Do the charges −1, −1.05 and 1.2 bind at masses 1, 0.9 and 1?

In the 3D continuum (ħ = 1), three particles with masses 1, 0.9 and 1 and charges −1, −1.05 and 1.2 have
H = p₁²/2 + 5p₂²/9 + p₃²/2 + 1.05/r₁₂ − 1.2/r₁₃ − 1.26/r₂₃.
E is the bottom of the spectrum at zero total momentum, with no exchange symmetry imposed.

Final and intermediate bounds are rounded outwards (lower ones down, upper ones up), with their coefficients rounded in the safe direction. Percentages come from the printed numbers.

1. The threshold. The atom 13 has reduced mass 1/2 and energy −0.36 and the atom 23 has reduced mass 9/19 and energy −35721/95000, so binding means E < −35721/95000 ≈ −0.37601. Far away, particle 1 feels −0.15/r, which guarantees some binding but not how much.

2. One exponential. Any state's mean energy bounds E from above. Put r₁₂ = x + y, r₁₃ = x + z, r₂₃ = y + z, with volume r₁₂r₁₃r₂₃ dx dy dz. For the weight exp(−αx − βy − γz), let Π = αβγ. In units of 1/Π³, the overlap (the integral of 1) is 2(α + β + γ)(αβ + αγ + βγ) − 4Π, and the integral of 1/r₁₂ is 2α²β² + (α + β + γ)Π. By parts, ψ = e^(−F) has ⟨p²⟩ = ⟨∇²F⟩/2. Between two exponentials with exponents a, b and a′, b′ at a particle, its p² gives (a + b)(a′ + b′) − (ab′ + a′b)(1 − cos θ), with θ the angle there, and the integral of 1 − cos θ₁ is 4α²(β + γ). Take ψ = exp(r₁₂/2 − 5r₁₃ − 11r₂₃/2).
ψ² has (α, β, γ) = (9, 10, 21), Π = 1890 and overlap 2·40·489 − 4·1890 = 31560. 1/r₁₂ gives 2·90² + 75600 = 91800, 1/r₁₃ gives 2·189² + 75600 = 147042 and 1/r₂₃ gives 2·210² + 75600 = 163800.
Then p₁² gives −(1/2)·91800 + 5·147042 = 689310, p₂² gives −(1/2)·91800 + (11/2)·163800 = 855000 and p₃² gives 5·147042 + (11/2)·163800 = 1636110. The kinetic energy is (1/2)·689310 + (5/9)·855000 + (1/2)·1636110 = 1637710 and the net attraction is −1.05·91800 + 1.2·147042 + 1.26·163800 = 286448.4.
Multiplying the exponents by λ gives ⟨H⟩ ≤ 51.8920λ² − 9.07631λ. At λ ≈ 0.08745, E ≤ −9.07631²/(4·51.8920) ≤ −0.39687. That is 5.5% below −35721/95000.

3. Two exponentials. Take ψ = φ + 0.9χ, with φ = exp(−r₁₃ − 3r₂₃) and χ = exp(−3r₁₃ − r₂₃).
φ² has (α, β, γ) = (2, 6, 8), Π = 96 and overlap 2·16·76 − 4·96 = 2048. 1/r₁₂ gives 2·12² + 1536 = 1824, 1/r₁₃ gives 2·16² + 1536 = 2048 and 1/r₂₃ gives 2·48² + 1536 = 6144.
Then p₁² gives 2048, p₂² gives 3·6144 = 18432 and p₃² gives 2048 + 3·6144 = 20480. The kinetic energy is (1/2)·2048 + (5/9)·18432 + (1/2)·20480 = 21504 and the net attraction is −1.05·1824 + 1.2·2048 + 1.26·6144 = 8283.84.
φχ has (α, β, γ) = (4, 4, 8), Π = 128 and overlap 2·16·80 − 4·128 = 2048. 1/r₁₂ gives 2·16² + 2048 = 2560, 1/r₁₃ gives 2·32² + 2048 = 4096 and 1/r₂₃ gives 2·32² + 2048 = 4096. The three 1 − cos θ give 768, 768 and 2048.
Then p₁² gives 3·2048 = 6144, p₂² gives 3·2048 = 6144 and p₃² gives 16·2048 − 10·2048 = 12288. The kinetic energy is (1/2)·6144 + (5/9)·6144 + (1/2)·12288 = 37888/3 and the net attraction is −1.05·2560 + 1.2·4096 + 1.26·4096 = 7388.16.
χ² has (α, β, γ) = (6, 2, 8), Π = 96 and overlap 2·16·76 − 4·96 = 2048. 1/r₁₂ gives 2·12² + 1536 = 1824, 1/r₁₃ gives 2·48² + 1536 = 6144 and 1/r₂₃ gives 2·16² + 1536 = 2048.
Then p₁² gives 3·6144 = 18432, p₂² gives 2048 and p₃² gives 3·6144 + 2048 = 20480. The kinetic energy is (1/2)·18432 + (5/9)·2048 + (1/2)·20480 = 185344/9 and the net attraction is −1.05·1824 + 1.2·6144 + 1.26·2048 = 8038.08.
Relative to φ², the other two have the weights 1.8·(3/4)³ = 0.759375 and 0.81·1³ = 0.81. The sums are about 5262.08 for the norm, 47775.36 for the kinetic energy and 20405.07 for the attraction.
Multiplying the exponents by λ gives ⟨H⟩ ≤ 9.07918λ² − 3.87775λ. At λ ≈ 0.2136, E ≤ −3.87775²/(4·9.07918) ≤ −0.41405.

Result: E ≤ −0.41405. The system is bound by at least 0.41405 − 35721/95000 ≥ 0.03803, or about 10.1% of the atom's binding energy. A large basis gives −0.42282 (uncertified), so the proof finds about 81% of the binding.
Step 3's state has ⟨1/r₁₂⟩ ≤ 0.213, ⟨1/r₁₃⟩ ≈ 0.411 and ⟨1/r₂₃⟩ ≈ 0.443. So it stays below −35721/95000 while the coefficient of 1/r₁₂ is under 1.05 + 0.03803/0.213 ≥ 1.22.

Second case. Three particles with masses 1, 0.9 and 1 and charges −1, −1.2 and 3/2 have
H = p₁²/2 + 5p₂²/9 + p₃²/2 + 1.2/r₁₂ − 3/(2r₁₃) − 1.8/r₂₃.

1. The threshold. The atom 13 has reduced mass 1/2 and energy −9/16 and the atom 23 has reduced mass 9/19 and energy −729/950, so binding means E < −729/950 ≈ −0.7674. Far away, particle 1 feels −0.3/r, which guarantees some binding but not how much.

2. One exponential. Take ψ = exp(−r₁₃/2 − r₂₃).
ψ² has (α, β, γ) = (1, 2, 3), Π = 6 and overlap 2·6·11 − 4·6 = 108. 1/r₁₂ gives 2·2² + 36 = 44, 1/r₁₃ gives 2·3² + 36 = 54 and 1/r₂₃ gives 2·6² + 36 = 108.
Then p₁² gives (1/2)·54 = 27, p₂² gives 108 and p₃² gives (1/2)·54 + 108 = 135. The kinetic energy is (1/2)·27 + (5/9)·108 + (1/2)·135 = 141 and the net attraction is −1.2·44 + (3/2)·54 + 1.8·108 = 222.6.
Multiplying the exponents by λ gives ⟨H⟩ ≤ 1.3056λ² − 2.0611λ. At λ ≈ 0.7893, E ≤ −2.0611²/(4·1.3056) ≤ −0.8134. That is 6.0% below −729/950.

3. Two exponentials. Take ψ = φ + 0.9χ, with φ = exp(r₁₂ − 9r₁₃ − 6r₂₃) and χ = exp(−r₁₂ − 2r₁₃ − 9r₂₃).
φ² has (α, β, γ) = (16, 10, 30), Π = 4800 and overlap 2·56·940 − 4·4800 = 86080. 1/r₁₂ gives 2·160² + 268800 = 320000, 1/r₁₃ gives 2·480² + 268800 = 729600 and 1/r₂₃ gives 2·300² + 268800 = 448800.
Then p₁² gives −320000 + 9·729600 = 6246400, p₂² gives −320000 + 6·448800 = 2372800 and p₃² gives 9·729600 + 6·448800 = 9259200. The kinetic energy is (1/2)·6246400 + (5/9)·2372800 + (1/2)·9259200 = 81639200/9 and the net attraction is −1.2·320000 + (3/2)·729600 + 1.8·448800 = 1518240.
φχ has (α, β, γ) = (11, 15, 26), Π = 4290 and overlap 2·52·841 − 4·4290 = 70304. 1/r₁₂ gives 2·165² + 223080 = 277530, 1/r₁₃ gives 2·286² + 223080 = 386672 and 1/r₂₃ gives 2·390² + 223080 = 527280. The three 1 − cos θ give 19844, 33300 and 70304.
Then p₁² gives 24·70304 − 7·19844 = 1548388, p₂² gives 50·70304 + 3·33300 = 3615100 and p₃² gives 165·70304 − 93·70304 = 5061888. The kinetic energy is (1/2)·1548388 + (5/9)·3615100 + (1/2)·5061888 = 47821742/9 and the net attraction is −1.2·277530 + (3/2)·386672 + 1.8·527280 = 1196076.
χ² has (α, β, γ) = (6, 20, 22), Π = 2640 and overlap 2·48·692 − 4·2640 = 55872. 1/r₁₂ gives 2·120² + 126720 = 155520, 1/r₁₃ gives 2·132² + 126720 = 161568 and 1/r₂₃ gives 2·440² + 126720 = 513920.
Then p₁² gives 155520 + 2·161568 = 478656, p₂² gives 155520 + 9·513920 = 4780800 and p₃² gives 2·161568 + 9·513920 = 4948416. The kinetic energy is (1/2)·478656 + (5/9)·4780800 + (1/2)·4948416 = 5369536 and the net attraction is −1.2·155520 + (3/2)·161568 + 1.8·513920 = 980784.
Relative to φ², the other two have the weights 1.8·(160/143)³ ≈ 2.521299 and 0.81·(20/11)³ ≈ 4.868520. The sums are about 535351 for the norm, 48609700 for the kinetic energy and 9308870 for the attraction.
Multiplying the exponents by λ gives ⟨H⟩ ≤ 90.800λ² − 17.388λ. At λ ≈ 0.09575, E ≤ −17.388²/(4·90.800) ≤ −0.8324.

Result: E ≤ −0.8324. The system is bound by at least 0.8324 − 729/950 ≥ 0.0650, or about 8.5% of the atom's binding energy. A large basis gives −0.8448 (uncertified), so the proof finds about 84% of the binding.
Step 3's state has ⟨1/r₁₂⟩ ≤ 0.318, ⟨1/r₁₃⟩ ≈ 0.446 and ⟨1/r₂₃⟩ ≈ 0.766. So it stays below −729/950 while the coefficient of 1/r₁₂ is under 1.2 + 0.0650/0.318 ≥ 1.40.